The Lipkin–Meshkov–Glick model with 100 fermions: bounds from sums of squares

100 fermions occupy two 100-fold levels a distance 80 apart, in the multiplet of largest quasi-spin. They have the pair-scattering term −(S₊² + S₋²)/2, an exchange term 2 (S_x² + S_y²) and a one-body mixing −5 S_x. On the 101 states of S = 50, with [S_x, S_y] = iS_z,
H = S_x² + 3 S_y² − 5 S_x + 80 S_z.
Bound the lowest eigenvalue E.

Bounds are rounded outwards (lower ones down, upper ones up). Gaps and percentages come from the printed numbers, unless stated otherwise.

A coherent state along the unit vector n has ⟨S_x²⟩ = 2475 n_x² + 25, so ⟨H⟩ = 2475 n_x² + 7425 n_y² − 250 n_x + 4000 n_z + 100. At n = (0.03, 0, −√0.9991), E ≤ −3903.47. At the unrounded minimum the curvatures of ⟨H⟩/S are 178.95 and 377.03, so harmonic fluctuations would lower its −3903.491 by (√377.03 − √178.95)²/4, to −3912.612 (uncertified). With m the projection on the unrounded best n, the states m = 49 and 48 lie 278 and 552 above m = 50, and |⟨50|H|48⟩| ≈ 70.4. Mixing m ≥ 48 gives E ≤ −3912.324, m ≥ 46 gives E ≤ −3912.746 and m ≥ 42 gives E ≤ −3912.765.

Berezin–Lieb. H is an integral over coherent-state projectors, which resolve the identity, of a function found by S_x → 51 n_x and S_x² → 51·51.5 n_x² − 25.5. So E is at least that function's minimum on the sphere. The function is 2626.5 n_x² + 7879.5 n_y² − 255 n_x + 4080 n_z − 102. Adding 2048.67 (n² − 1) and completing squares, E ≥ −102 − 2048.67 − 127.5²/4675.17 − 2040²/2048.67 ≥ −4185.52.

Real squares. Adding 0.79 times the Casimir S_x² + S_y² + S_z² = 2550 gives H + 2014.5 = 1.79 S_x² + 3.79 S_y² + 0.79 S_z² − 5 S_x + 80 S_z. Completing each square, E ≥ −2014.5 − 2.5²/1.79 − 40²/0.79 ≥ −4043.31. Equality would need the sharp values S_x ≈ 1.40, S_y = 0 and S_z ≈ −50.6, against ΔS_x ΔS_y ≥ |⟨S_z⟩|/2 ≈ 25.3.

Complex squares are positive too, and bring in the commutators:
A = 1.774 S_x − 2.587 iS_y − 2.4835, A†A = 3.147076 S_x² + 6.692569 S_y² − 8.811458 S_x + 4.589338 S_z + 6.16777225,
B = 0.774 S_z − 0.033 iS_y + 38.7065, B†B = 0.001089 S_y² + 0.599076 S_z² − 0.025542 S_x + 59.917662 S_z + 1498.19314225.
With 0.774 times the Casimir,
H + 1973.7 = 1.774 S_x² + 3.774 S_y² + 0.774 S_z² − 5 S_x + 80 S_z = A†A/1.774 + B†B/0.774 + r S_y² − 2.4835²/1.774 − 38.7065²/0.774,
where r = 3.774 − 2.587²/1.774 − 0.033²/0.774 ≈ 6.2×10⁻⁶ > 0. So E ≥ −1973.7 − 2.4835²/1.774 − 38.7065²/0.774 ≥ −3912.827.

Diagonalization gives E ≤ −3912.76539, which is about 9.27 below the best coherent state's −3903.491. Gaps are shares of that 9.27. The ground state's unrounded moments give ⟨A†A/1.774⟩ ≈ 0.00049, ⟨B†B/0.774⟩ ≈ 0.061 and ⟨r S_y²⟩ ≈ 0.00011. The harmonic estimate is too high by 1.7%. The best sums of squares of polynomials of degree d in the spin give these bounds, beside the (uncertified) moments of their dual solutions. Each row has its own certificate, which isn't printed, so d = 1 can beat the rounded squares above.
d | operators | E ≥ | gap | ⟨S_x²⟩ | ⟨S_y²⟩ | ⟨S_z²⟩ | ⟨S_x⟩ | ⟨S_z⟩ | time
1 | 4 | −3912.82353 | 0.63% | 38.37 | 17.13 | 2494.50 | 1.40 | −49.94 | 20 ms
2 | 9 | −3912.76540 | 0.00011% | 38.28 | 17.17 | 2494.55 | 1.40 | −49.94 | 70 ms
exact | – | −3912.76540 | – | 38.28 | 17.17 | 2494.55 | 1.40 | −49.94 | –

For other spins, with the linear terms multiplied by S/50, the energy, that scale and each method's gap are below. The row S = 50 uses the figures above, and the others unrounded ones.
S | E ≤ | scale | Berezin–Lieb | real squares | d = 1 | d = 2
25/2 | −227.56 | 2.34 | 2971% | 1384% | 2.4% | ≤0.01%
25 | −955.53 | 4.65 | 2951% | 1400% | 1.2% | ≤0.01%
50 | −3912.76 | 9.27 | 2942% | 1408% | 0.63% | 0.00011%
100 | −15832.44 | 18.5 | 2936% | 1412% | 0.32% | ≤0.01%